Two-electron density-matrix bounds for disilene (H₂SiSiH₂), (10e, 10o)

The model geometry is C2h, with these bond lengths in Å: Si1–Si2 2.15; Si1–H1, Si1–H2, Si2–H3, Si2–H4 1.49. Angle: H1–Si1–Si2 120°. Dihedrals: H1–Si1–Si2–H3 31°, H2–Si1–Si2–H3 180°. H is the Coulomb Hamiltonian of 10 electrons in the 10 natural orbitals of a ¹Ag CASSCF/cc-pVDZ solution, with 11 inner orbitals (5 ag, 1 bg, 1 au, 4 bu) kept full. This finite model is defined by its integrals in double precision, and its lower bounds say nothing about the continuum.

Orbitals (C2h labels; main atomic weights):
1 (bu): σ(Si–H); H 1s 45%, Si 3s 34%
2 (ag): σ(Si–H); H 1s 53%, Si 3p 29%
3 (au): mixed; H 1s 53%, Si 3p 46%
4 (bg): σ(Si–H); H 1s 61%, Si 3p 38%
5 (bu): π(Si1–Si2); Si 3p 91%
6 (ag): π*(Si1–Si2); Si 3p 92%
7 (bu): σ*(Si–Si, Si–H); H 1s 52%, Si 3s 36%
8 (ag): σ*(Si–H); H 1s 41%, Si 3p 29%
9 (au): mixed; Si 3p 50%, H 1s 46%
10 (bg): mixed; Si 3p 58%, H 1s 37%

The determinant Φ with occupations |2222200000⟩ lies at −580.1100 hartree. E is H's lowest singlet eigenvalue, in millihartree (mEh) from there, and −E will be called the correlation energy. How closely does each positivity condition bound E, and what does it forbid?

Energy bounds are rounded outwards (lower ones down, upper ones up). The gaps and percentages that follow come from the printed numbers, and are rounded down where marked ≥.

⟨H⟩ is linear in the one- and two-electron density matrices (the moments), so its minimum under conditions that every state obeys is a lower bound, here certified in interval arithmetic. The minimizing moments are called the optimum. With annihilators a, occupations n = a†a and their total N, ⟨B†B⟩ ≥ 0 for any linear combination B of monomials aa (D), a†a† (Q) or a†a (G). For aaa (T1) or a†aa (T2), the three-electron terms cancel in ⟨B†B + BB†⟩ ≥ 0. The moments are spin-invariant, and obey the sum rules ⟨X(N − 10)⟩ = ⟨XS_z⟩ = 0 for X = 1 or a†a. So the 10 electrons form 15 singlet and 30 triplet pairs, as do the 10 holes. The 719 distinct moments fill blocks of these sizes.
operators | Ag | Bg | Au | Bu
D, Q, spin 0 | 18 | 12 | 12 | 13
D, Q, spin 1 | 8 | 12 | 12 | 13
G, spin 0 | 26 | 24 | 24 | 26
G, spin 1 | 26 | 24 | 24 | 26
T1, spin 1/2 | 83 | 82 | 82 | 83
T1, spin 3/2 | 28 | 32 | 32 | 28
T2, spin 1/2 | 252 | 248 | 248 | 252
T2, spin 3/2 | 111 | 114 | 114 | 111

H couples Φ by V = 93 mEh to a function with occupations |2222020000⟩ that lies Δ = 315 above it, so those two alone reach about Δ/2 − √(V² + Δ²/4) = −25. Full CI (4,936 ¹Ag functions) gives a state Ψ with the leading weights |2222200000⟩ 0.888, |2222020000⟩ 0.066, |2211201100⟩ 0.0040, |2121201010⟩ 0.0033, |1122201100⟩ 0.0029, |2211200011⟩ 0.0024 and occupations 1.982, 1.979, 1.976, 1.973, 1.858, 0.143, 0.030, 0.023, 0.021, 0.014. Ψ proves E ≤ −85.3731 and is numerically exact, so a lower bound's gap to that is its own slack. Among cheaper upper bounds, CISD (98 functions) gives −79.1, CISDT (522 functions) gives −79.3 and CISDTQ (1,694 functions) gives −85.211.

In the ladder, Pauli caps each spin orbital at one electron. An eigenvalue is the least value of a condition's mean square over B with coefficients of norm 1, and the last column has those below −10⁻⁵ of the next two conditions, at each optimum.
conditions | E ≥ | gap | gap over −E | seconds | eigenvalues
D | −5341 | 5255.6269 | 6156% | 0.2 | Q −3.6, G −18
D+Pauli | −3984 | 3898.6269 | 4567% | 0.2 | Q −1.0, G −7.9
DQ | −1108 | 1022.6269 | 1198% | 0.2 | G −4.0, T1 −0.50
DG | −99.03 | 13.6569 | 16% | 0.3 | Q −0.043, T1 −0.042
DQG | −95.83 | 10.4569 | 12% | 0.3 | T1 −0.010, T2 −0.015
DQG+T1 | −87.92 | 2.5469 | 3.0% | 0.9 | T2 −0.0038
DQG+T2 | −85.4818 | 0.1087 | 0.13% | 6.8 | –
DQG+T1+T2 | −85.4818 | 0.1087 | 0.13% | 7.6 | –

D alone lets orbital 2 [σ(Si–H)] hold 4.59 electrons, and Pauli closes 26% of the D gap.

The D+Pauli optimum violates Q, for example on orbitals 2, 4 [σ(Si–H)]. For B = a†₂↑a†₄↑, B†B = (1−n₂↑)(1−n₄↑) = 1 − n₂↑ − n₄↑ + n₂↑n₄↑ has the rounded mean 0.000 in Ψ, but −0.996 in that optimum. In all, Q closes 74% of the D+Pauli gap. Imposing this inequality alone gives E ≥ −3914, or 2.4% of the gain from Q. All of Q on these 2 orbitals gives E ≥ −3889, or 3.3% of that gain.

The DQ optimum violates G, for example on orbitals 9, 10 [mixed]. For B = a†₉↑a₁₀↑, B†B = (1−n₉↑)n₁₀↑ = n₁₀↑ − n₉↑n₁₀↑ has the mean 0.007 in Ψ, but −1.456 in that optimum. In all, G closes 99% of the DQ gap. Imposing this inequality alone gives E ≥ −1105, or 0.3% of the gain from G. All of G on these 2 orbitals gives E ≥ −1104, or 0.4% of that gain.

The DG optimum violates Q, for example on orbitals 3 [mixed], 5 [π(Si1–Si2)] and 6 [π*(Si1–Si2)]. Take B₁ = a†₆↑a†₆↓, B₂ = a†₅↑a†₅↓ and B₃ = a†₃↑a†₃↓.
rounded mean of | Ψ | DG
B₁†B₁ = (1−n₆↑)(1−n₆↓) = 1 − n₆↑ − n₆↓ + n₆↑n₆↓ | 0.926 | 0.920
B₂†B₂ = (1−n₅↑)(1−n₅↓) = 1 − n₅↑ − n₅↓ + n₅↑n₅↓ | 0.069 | 0.072
B₃†B₃ = (1−n₃↑)(1−n₃↓) = 1 − n₃↑ − n₃↓ + n₃↑n₃↓ | 0.004 | 0.006
B₁†B₂ = a₆↓a₆↑a†₅↑a†₅↓ = a†₅↑a†₅↓a₆↓a₆↑ | −0.252 | −0.254
B₁†B₃ = a₆↓a₆↑a†₃↑a†₃↓ = a†₃↑a†₃↓a₆↓a₆↑ | −0.004 | −0.023
B₂†B₃ = a₅↓a₅↑a†₃↑a†₃↓ = a†₃↑a†₃↓a₅↓a₅↑ | 0.001 | −0.014
For B = B₁ + 3B₂ + 3B₃, the last column gives ⟨B†B⟩ = 0.920 + 9×0.072 + 9×0.006 − 6×0.254 − 6×0.023 − 18×0.014 = −0.292, against 0.065 in Ψ. In all, Q closes 23% of the DG gap. Imposing this 3×3 block alone gives E ≥ −98.95, or 2.5% of the gain from Q. All of Q on these 3 orbitals gives E ≥ −98.95, or 2.5% of that gain.

The DQG optimum violates T1, for example on orbitals 1 [σ(Si–H)], 7 [σ*(Si–Si, Si–H)] and 8 [σ*(Si–H)]. For B = a₈↑a₇↑a₁↑ (braces are anticommutators), {B†, B} = n₁↑n₇↑n₈↑ + (1−n₁↑)(1−n₇↑)(1−n₈↑) = 1 − n₁↑ − n₇↑ − n₈↑ + n₁↑n₇↑ + n₁↑n₈↑ + n₇↑n₈↑ has the mean 0.003 in Ψ, but −0.002 in that optimum. In all, T1 closes 76% of the DQG gap. Imposing this inequality alone gains next to nothing. All of T1 on these 3 orbitals gains next to nothing.

The DQG optimum violates T2, for example on orbitals 7 [σ*(Si–Si, Si–H)], 8 [σ*(Si–H)] and 9, 10 [mixed]. Take B₁ = a†₈↓a₁₀↑a₉↑ and B₂ = a†₉↓a₉↑a₇↑.
rounded mean of | Ψ | DQG
{B₁†, B₁} = (1−n₈↓)n₉↑n₁₀↑ + n₈↓(1−n₉↑)(1−n₁₀↑) = n₈↓ − n₈↓n₉↑ − n₈↓n₁₀↑ + n₉↑n₁₀↑ | 0.0076 | 0.0051
{B₂†, B₂} = n₇↑n₉↑(1−n₉↓) + (1−n₇↑)(1−n₉↑)n₉↓ | 0.0045 | −0.0002
{B₁†, B₂} = −[n₉↑ + (1−n₉↑)]a†₉↓a†₁₀↑a₈↓a₇↑ = −a†₉↓a†₁₀↑a₈↓a₇↑ | 0.0025 | 0.0031
The last column's −0.0002 for B₂ is already impossible, and the cross term makes it worse. For B = B₁ − 2B₂, ⟨B†B + BB†⟩ = 0.0051 − 4×0.0002 − 4×0.0031 = −0.0081, against 0.0156 in Ψ. In all, T2 closes 99% of the DQG gap. Imposing this 2×2 block alone gains next to nothing. All of T2 on these 4 orbitals gives E ≥ −95.74, or 0.9% of the gain from T2.

The DQG+T1 optimum violates T2, for example on orbitals 1, 2 [σ(Si–H)], 3 [mixed], 4 [σ(Si–H)] and 5 [π(Si1–Si2)]. Take B₁ = a†₃↓a₅↑a₄↑, B₂ = a†₄↓a₅↑a₃↑, B₃ = a†₁↓a₅↑a₂↑ and B₄ = a†₂↓a₅↑a₁↑.
rounded mean of | Ψ | DQG+T1
{B₁†, B₁} = (1−n₃↓)n₄↑n₅↑ + n₃↓(1−n₄↑)(1−n₅↑) = n₃↓ − n₃↓n₄↑ − n₃↓n₅↑ + n₄↑n₅↑ | 0.00798 | 0.00729
{B₂†, B₂} = n₃↑(1−n₄↓)n₅↑ + (1−n₃↑)n₄↓(1−n₅↑) | 0.00934 | 0.00700
{B₃†, B₃} = (1−n₁↓)n₂↑n₅↑ + n₁↓(1−n₂↑)(1−n₅↑) | 0.00644 | 0.00620
{B₄†, B₄} = n₁↑(1−n₂↓)n₅↑ + (1−n₁↑)n₂↓(1−n₅↑) | 0.00774 | 0.00605
{B₁†, B₂} = −[n₅↑ + (1−n₅↑)]a†₄↑a†₄↓a₃↓a₃↑ = −a†₄↑a†₄↓a₃↓a₃↑ | −0.00390 | −0.00307
{B₁†, B₃} = [n₅↑ + (1−n₅↑)]a†₁↓a†₄↑a₃↓a₂↑ = a†₁↓a†₄↑a₃↓a₂↑ | 0.00219 | 0.00195
{B₁†, B₄} = [n₅↑ + (1−n₅↑)]a†₂↓a†₄↑a₃↓a₁↑ = a†₂↓a†₄↑a₃↓a₁↑ | 0.00233 | 0.00240
{B₂†, B₃} = [n₅↑ + (1−n₅↑)]a†₁↓a†₃↑a₄↓a₂↑ = a†₁↓a†₃↑a₄↓a₂↑ | 0.00233 | 0.00240
{B₂†, B₄} = [n₅↑ + (1−n₅↑)]a†₂↓a†₃↑a₄↓a₁↑ = a†₂↓a†₃↑a₄↓a₁↑ | 0.00219 | 0.00195
{B₃†, B₄} = −[n₅↑ + (1−n₅↑)]a†₂↑a†₂↓a₁↓a₁↑ = −a†₂↑a†₂↓a₁↓a₁↑ | −0.00229 | −0.00205
For B = B₁ + B₂ − B₃ − B₄, the last column gives ⟨B†B + BB†⟩ = 0.00729 + 0.00700 + 0.00620 + 0.00605 − 2×0.00307 − 2×0.00195 − 2×0.00240 − 2×0.00240 − 2×0.00195 − 2×0.00205 = −0.00110, against 0.00104 in Ψ. In all, T2 closes 96% of the DQG+T1 gap. Imposing this 4×4 block alone gains next to nothing. All of T2 on these 5 orbitals gives E ≥ −87.88, or 1.6% of the gain from T2.

The optima's moments, here and above, are uncertified. In this selection, n with no arrow counts both spins, and S is an orbital's spin.
rounded mean of | Ψ | DQG+T1+T2 | DQG+T1 | DQG | DQ
n₁ | 1.982 | 1.982 | 1.981 | 1.976 | 1.000
n₂ | 1.979 | 1.979 | 1.977 | 1.974 | 1.000
n₃ | 1.976 | 1.976 | 1.975 | 1.975 | 1.000
n₄ | 1.973 | 1.973 | 1.971 | 1.972 | 1.000
n₅ | 1.858 | 1.858 | 1.857 | 1.852 | 1.000
n₆ | 0.143 | 0.143 | 0.147 | 0.151 | 1.000
n₇ | 0.030 | 0.030 | 0.032 | 0.032 | 1.000
n₈ | 0.023 | 0.023 | 0.023 | 0.026 | 1.000
n₉ | 0.021 | 0.021 | 0.022 | 0.025 | 1.000
n₁₀ | 0.014 | 0.014 | 0.014 | 0.018 | 1.000
a†₆↑a†₆↓a₅↓a₅↑ | −0.252 | −0.252 | −0.251 | −0.249 | −0.352
a†₇↑a†₇↓a₄↓a₄↑ | −0.042 | −0.043 | −0.050 | −0.060 | 0.856
a†₇↑a†₇↓a₃↓a₃↑ | −0.034 | −0.034 | −0.033 | −0.028 | −0.887
S₇·S₈ | −0.006 | −0.006 | −0.004 | −0.006 | 1.193
S₃·S₄ | −0.006 | −0.006 | −0.004 | −0.003 | 1.467

So −85.4818 ≤ E ≤ −85.3731. CISD provably holds at least 79.1/95.83 ≥ 82.5% of the correlation energy by DQG, and 79.1/85.4818 ≥ 92.5% by DQG+T1+T2.